Spectral gap of a quantum graph with seven vertices and 13 wires

The wires are AB, AC, AD, AG, BE, BF, CE, CG, FG of length 1; BC, CF, DE, DF of length 3. The Hamiltonian is −d²/dx², with ψ continuous and outgoing slopes that add up to zero at each vertex, so λ₁ = 0. Bound the gap λ₂. How far does it rise when two vertices are merged?

Bounds are rounded outwards (lower ones down, upper ones up). Percentages and ratios come from the printed bounds.

No single cut disconnects the graph, so rearrangement compares it with a ring of the same length 21: λ₂ ≥ 4π²/441 ≥ 0.0895.

From above, take ψ linear on each wire, with A = 0, B = −3, C = −4, D = 11, E = 0, F = −2, G = −3.

wire | ℓ | ∫ψ′² | ∫ψ | ∫ψ²
AB | 1 | 9 | −3/2 | 3
AC | 1 | 16 | −2 | 16/3
AD | 1 | 121 | 11/2 | 121/3
AG | 1 | 9 | −3/2 | 3
BC | 3 | 1/3 | −21/2 | 37
BE | 1 | 9 | −3/2 | 3
BF | 1 | 1 | −5/2 | 19/3
CE | 1 | 16 | −2 | 16/3
CF | 3 | 4/3 | −9 | 28
CG | 1 | 1 | −7/2 | 37/3
DE | 3 | 121/3 | 33/2 | 121
DF | 3 | 169/3 | 27/2 | 103
FG | 1 | 1 | −5/2 | 19/3
all | 21 | 844/3 | −1 | 374

With its mean removed, λ₂ ≤ (844/3)/(374 − (−1)²/21) = 5908/7853 ≤ 0.7524.

On all such functions, ∫ψ′² − 0.72∫ψ² has the diagonal (3.04, 1.893, 1.507, −0.01333, 1.133, 0.7467, 2.28) and the off-diagonals −1.12 for ℓ = 1 and −0.6933 for ℓ = 3. Of its pivots 3.04, 1.48, 0.268, −2.48, 1.85, 1.27, 0.849, one is negative, so these functions' gap exceeds 0.72. The rest of a general ψ vanishes at the vertices, adds its energy without a cross term, and costs at least π²/9. By Cauchy–Schwarz, 1/λ₂ ≤ 1/0.72 + 9/π², so λ₂ ≥ 0.4346. Dividing the wires into equal elements, the same two arguments give:

length | nodes | lower | upper | width/upper | time
1 | 15 | 0.511 | 0.540 | 5.4% | 1 ms
1/2 | 36 | 0.5153 | 0.5222 | 1.3% | 2 ms
1/4 | 78 | 0.5163 | 0.5180 | 0.33% | 6 ms
1/8 | 162 | 0.51653 | 0.51696 | 0.083% | 20 ms

On a wire of length ℓ, a solution of energy k² is fixed by its end values, which allows an exact count. The number of levels below k² is Σ⌊kℓ/π⌋ plus the number of negative Gaussian pivots of the vertex matrix with diagonal Σ cot kℓ and off-diagonals −1/sin kℓ.

Here every kℓ is below π, so only the pivots count.

k | pivots, A to G | count
0.71875 | 4.57, 2.26, 0.314, −3.29, 2.85, 1.83, 0.00080 | 1
0.71876 | 4.57, 2.26, 0.314, −3.29, 2.85, 1.83, −0.0010 | 2

The count alone gives 0.516601 ≤ λ₂ ≤ 0.516616, and its lower bound is 5.8 times the first one.

Merging is one constraint, so the new gap lies between λ₂ and λ₃. The same count gives λ₃ ≤ 0.6554, and is repeated for seven of the 21 pairs, starting where the trial ψ differs most.

merged | trial ψ at its vertices | new λ₂ ≥ | new λ₂ ≤ | change of midpoint
C with D | −4, 11 | 0.64737 | 0.64738 | +25%
D with F | 11, −2 | 0.61064 | 0.61065 | +18%
A with C | 0, −4 | 0.56013 | 0.56014 | +8.4%
A with G | 0, −3 | 0.53280 | 0.53281 | +3.1%
A with F | 0, −2 | 0.52060 | 0.52061 | +0.77%
B with C | −3, −4 | 0.52123 | 0.52124 | +0.90%
F with G | −2, −3 | 0.51758 | 0.51759 | +0.19%

Among these, the largest rise is 25%, for C with D.